24 + 2 unequal charges on the sphere S² with the Yukawa repulsion exp(−2r)/r

26 classical particles lie on the unit sphere in ℝ³: 24 of kind A with charge q = 1 and 2 of kind B with charge q = 6. A pair at chord distance r has the energy qq′ times exp(−2r)/r. Enclose the lowest total energy E₀.

Bounds are rounded outwards (lower ones down, upper ones up). Unless stated otherwise, gaps come from the printed bounds, and shares of the gap are rounded so that they add up.

Write exp(−2r)/r as f(t), with t = x·y = 1 − r²/2. The zonal polynomials of S² are P₁ = t, P₂ = (3t² − 1)/2, P₃ = (5t³ − 3t)/2, P₄ = (35t⁴ − 30t² + 3)/8, … By the addition theorem, Σ_ij z_i z_j P_k(t_ij) ≥ 0 for any weights z.

First take z = q. Then any h = Σ c_k P_k ≤ f with c₁, c₂, … ≥ 0 gives E₀ ≥ [1296c₀ − 96h(1)]/2, as Σq = 36 and Σq² = 96. That is the Delsarte–Yudin problem for M = 27/2 ≈ 13.5 equal particles. If their low multipoles vanished, a particle's partners would have Σ t^j = M⟨t^j⟩ − 1, with the uniform average ⟨t^j⟩, that is −1, 3.5, −1, 1.7, −1, 0.9286, … The best h of degree m touches f at the nodes t of their Gauss or Radau rule, with weights w, and proves 48 Σ w f. The table uses the unrounded t and w.
m | t (w) | f(t) | lower bound
1 | −2/25 (12.5) | 0.03599 | 21.5
2 | −1 (3.05), 5/23 (9.45) | 0.009158, 0.06547 | 31.0
3 | −0.629 (5.95), 0.418 (6.55) | 0.01499, 0.1073 | 38.0
4 | −1 (1.23), −0.409 (5.89), 0.489 (5.39) | 0.009158, 0.02075, 0.1310 | 40.2
5 | −0.874 (2.27), −0.301 (5.2), 0.508 (5.02) | 0.01076, 0.02463, 0.1385 | 40.7

A single h touches f at the same t for all pairs, whatever their charges. Instead give pairs of the kinds a and b their own h_ab = c_ab + Σ G_k[a, b] P_k ≤ f. If the matrices G_k are positive semidefinite, each multipole term T_k = ½ Σ_ij q_i q_j G_k[a_i, a_j] P_k(t_ij) is nonnegative, and E is a constant plus Σ_pairs qq′(f − h_ab) + Σ T_k. A certificate of degree 4, checked in interval arithmetic, is
h_AA = 0.11216 + 0.2326 P₁ + 0.2108 P₂ + 0.1428 P₃ + 0.0612 P₄
h_AB = 0.09395 + 0.1626 P₁ + 0.119 P₂ + 0.0558 P₃ + 0.0146 P₄
h_BB = 0.07405 + 0.1137 P₁ + 0.0672 P₂ + 0.0219 P₃ + 0.0035 P₄
The G_k pass an exact positivity test, with determinants 7.9×10⁻⁶, 4.8×10⁻⁶, 1.4×10⁻⁵, 1.0×10⁻⁶. The constant is qq′c_ab for each pair, less ½q² Σ_k G_k[a, a] for each particle:
E₀ ≥ 276 × 0.11216 + 288 × 0.09395 + 36 × 0.07405 − 12 × 0.6474 − 36 × 0.2063 = 45.48396.

Semidefinite programs give the best certificates. The middle columns are the dual optimum's nearest shell with at least 0.05 partners, as t (partners), and are uncertified.
degree | A around A | A around B | B around B | lower bound | seconds
1 | 0.005 (23) | −0.13 (24) | −0.278 (1) | 22.0 | 0.07
2 | 0.332 (17.6) | 0.142 (17.53) | −0.087 (1) | 32.3 | 0.1
4 | 0.66 (9.05) | 0.359 (12.2) | 0.028 (0.35) | 45.52 | 0.2
6 | 0.752 (5.86) | 0.459 (9.89) | −0.58 (0.77) | 49.76 | 0.2
9 | 0.778 (4.77) | 0.523 (7.67) | −0.995 (0.97) | 50.893 | 0.3
15 | 0.779 (4.74) | 0.524 (7.62) | −0.519 (0.1) | 50.9078 | 0.5
24 | 0.779 (4.74) | 0.524 (7.61) | −0.526 (0.1) | 50.9081 | 1.4

The best of 800 numerical descents (point group D8h) has its nearest pairs in these ranges (up to four in a row).
pairs | t (partners) | energy of all such pairs
A around A | 0.79 to 0.78 (4), 0.71 (0.67), 0.47 (0.67), 0.33 (2.67) | 31.3999
A around B | 0.51 (8), 0 (8), −0.51 (8) | 19.2779
B around B | −1 (1) | 0.3297
So 50.9081 ≤ E₀ ≤ 51.0075. Relative to the upper bound, the gap is 20% with a single h of degree 5, and with matrices 57% at degree 1, 37% at 2, 11% at 4, 2.4% at 6, 0.22% at 9, 0.20% at 15 and 0.19% at 24.

From unrounded values, the last gap comes from f − h on AA pairs (35%), T₈ (30%), T₆ (15%), T₄ (10%) and other terms, each no larger (10% in all). In the degree-24 certificate, the top eigenvectors of G₁, G₂, …, times the charges, weight a B 3.7, 2.87, 1.87, 0.82, −0.14, −0.93, −1.32, −1.26 times as much as an A, against the charge ratio 6.